Frustrated array of π junctions on the triangular bilayer: moment bootstrap

On the infinite triangular bilayer (one layer directly above the other), each site has a phase θ and an integer charge n = −i∂/∂θ. A site has 6 in-plane bonds and 1 interlayer bond. With θ_ij = θ_i − θ_j,
H = ½ Σ n_i² + 0.2 Σ_in-plane cos θ_ij + 0.2 Σ_interlayer cos θ_ij.
Bound the ground-state energy per site, e.

Bounds and proved ranges are rounded outwards (lower ends down, upper ends up). Gaps come from the rounded bounds.

A first lower bound is an uncertainty relation. Let C + iS = −0.2 Σ_in-plane exp i(θ − θ_j) − 0.2 exp i(θ − θ_interlayer) around a site, so that C² + S² ≤ 1.96. For A = n − i(1/2)S, A†A ≥ 0 reads n² ≥ ½C − ¼S². A site's energy is at least ½n² − ½C ≥ (1/8)C² − ¼C − 0.245, so e ≥ −0.37.

Trial states give the upper bounds −0.0330 from a mean-field product with |⟨exp iθ⟩| = 0.60; −0.0395 from a product of clusters of 4 sites.

The bootstrap works with the moments of a large periodic lattice's ground state, which stays a ground state when averaged over the space group, complex conjugation, the global phase and (θ, n) → (−θ, −n). Let 1 be a neighbour of site 0 across an in-plane bond and 2 be a neighbour across an interlayer bond, with a prime for another such neighbour, and average over the choices. Products are Weyl-ordered. Then
e = ½⟨n²⟩ + 0.6⟨cos(θ₀ − θ₁)⟩ + 0.1⟨cos(θ₀ − θ₂)⟩.
Minimizing this under constraints that the ground state obeys gives a lower bound. For any operators O, the matrix ⟨O†O′⟩ is positive (positivity), and ⟨[H, O]⟩ = 0 (stationarity). As no O can lower the energy, the matrix G(O, O′) = ½⟨O†[H, O′] + O′†[H, O]⟩ is positive too (stability). For example,
⟨[H, n₀ exp i(θ₀ − θ₁)]⟩ = 0.1 + ½⟨cos(θ₁ − θ₁′)⟩ + 0.1⟨cos(θ₁ − θ₂)⟩ − ⟨n₀n₁ cos(θ₀ − θ₁)⟩ + ⟨n₀² cos(θ₀ − θ₁)⟩ − 0.1⟨cos(2θ₀ − 2θ₁)⟩ − ½⟨cos(2θ₀ − θ₁ − θ₁′)⟩ − 0.1⟨cos(2θ₀ − θ₁ − θ₂)⟩ = 0
⟨[H, n₀ exp i(θ₀ − θ₂)]⟩ = 0.1 + 0.6⟨cos(θ₁ − θ₂)⟩ − ⟨n₀n₂ cos(θ₀ − θ₂)⟩ + ⟨n₀² cos(θ₀ − θ₂)⟩ − 0.1⟨cos(2θ₀ − 2θ₂)⟩ − 0.6⟨cos(2θ₀ − θ₁ − θ₂)⟩ = 0
G(n, n) = −0.6⟨cos(θ₀ − θ₁)⟩ − 0.1⟨cos(θ₀ − θ₂)⟩
G(exp(iθ), exp(iθ)) = 1/2
G(n exp(iθ), n exp(iθ)) = 1/8 + (3/2)⟨n²⟩ − 0.6⟨cos(θ₀ − θ₁)⟩ − 0.1⟨cos(θ₀ − θ₂)⟩
G(exp(iθ), n exp(iθ)) = 1/4 + ⟨n²⟩

The first rung is positivity for the operators 1, n₀, and n_j and exp ±iθ_0j for the 7 neighbours j of site 0. Later rungs add stationarity and stability, which grow with the moments in use, and these groups of operators (not counting any that the first rung has):
phases (26 operators): exp iθ within two steps
two-step (78 operators): exp iθ_ik for two-step paths ijk that contain site 0
doubles (14 operators): exp 2iθ_ij on bonds at site 0
kicks (44 operators): exp iθ_i times 1, n_i, n_j or exp iθ_ij on the same bonds
currents (28 operators): n_i exp ±iθ_ij there
Each dual certificate is checked in interval arithmetic. Its residual is controlled by a priori bounds from ⟨n²⟩ ≤ 1.5, which holds because e is at most the energy of n = 0.

Each row keeps the earlier constraints. Where there was a choice, the first column shows the gap that each candidate would leave, and the best was taken. Gaps to −0.0395 are relative to the best trial state's gain over the state n = 0, which is 0.0395.
gap if added | added | moments | largest matrix | e ≥ | gap | seconds (other candidates excluded)
– | first rung | 17 | 23 | −0.1711 | 333% | 0.02
phases 333%, two-step 220%, doubles 312%, kicks 178%, currents 178%, stationarity 333%, stability 333% | kicks | 55 | 44 | −0.1097 | 178% | 0.05
phases 161%, two-step 174%, doubles 178%, currents 178%, stationarity 172%, stability 177% | phases | 81 | 62 | −0.1031 | 161% | 0.06
two-step 161%, doubles 161%, currents 161%, stationarity 156%, stability 158% | stationarity | 81 | 62 | −0.1011 | 156% | 0.05
two-step 155%, doubles 156%, currents 155%, stability 150% | stability | 421 | 62 | −0.0989 | 150% | 0.7
two-step 148%, doubles 149%, currents 139% | currents | 421 | 62 | −0.0943 | 139% | 0.9
two-step 121%, doubles 138% | two-step | 682 | 129 | −0.0874 | 121% | 3
– | doubles | 770 | 143 | −0.0871 | 121% | 3
The last rung has 69 stationarity equations. Its gap is 146% without currents, 138% without two-step, 129% without stability, 127% without stationarity and still 121% without any one of doubles, phases or kicks.

Some optimal moments of the first and last rungs follow. They are uncertified, and quantities at an optimum use their unrounded values. Extremizing a moment on the last rung, with the energy held below the best trial state's, proves a range for it. A dash marks a first-rung moment that isn't in e.
moment | first rung | last rung | proved range
⟨n²⟩ | 0.15 | 0.20 | 0.04 to 0.40
⟨cos(θ₀ − θ₁)⟩ | −0.32 | −0.24 | −0.30 to −0.07
⟨cos(θ₀ − θ₂)⟩ | −0.51 | −0.43 | −0.60 to 0.15
⟨n₀n₁⟩ | – | −0.02 | −0.10 to 0.10
⟨cos(2θ₀ − 2θ₁)⟩ | – | −0.01 | −0.12 to 0.16
At the last optimum, G(exp(iθ), n exp(iθ))² ≤ G(exp(iθ), exp(iθ)) G(n exp(iθ), n exp(iθ)) reads 0.446² ≤ 0.500 × 0.604. In all, −0.0871 ≤ e ≤ −0.0395. Fitted to the last rung's moments, the operator A ≈ n₀ + 0.19i Σ_in-plane sin θ_0j + 0.26i Σ_interlayer sin θ_0j + 0.013i Σ_in-plane sin 2θ_0j + 0.021i Σ_interlayer sin 2θ_0j has ⟨A†A⟩ = 0.0041 before rounding, against 0.20 for its first term alone, so its square is a nearly tight constraint.

With kicks, phases, stationarity, stability and currents added, at other Josephson couplings:
factor | e ≥ | trial state's e | ⟨n²⟩
1/4 | −0.0046 | −0.0014 | 0.006 to 0.030
1/2 | −0.022 | −0.005 | 0.01 to 0.16
2 | −0.319 | −0.242 | 0.21 to 0.63
4 | −0.877 | −0.778 | 0.49 to 0.87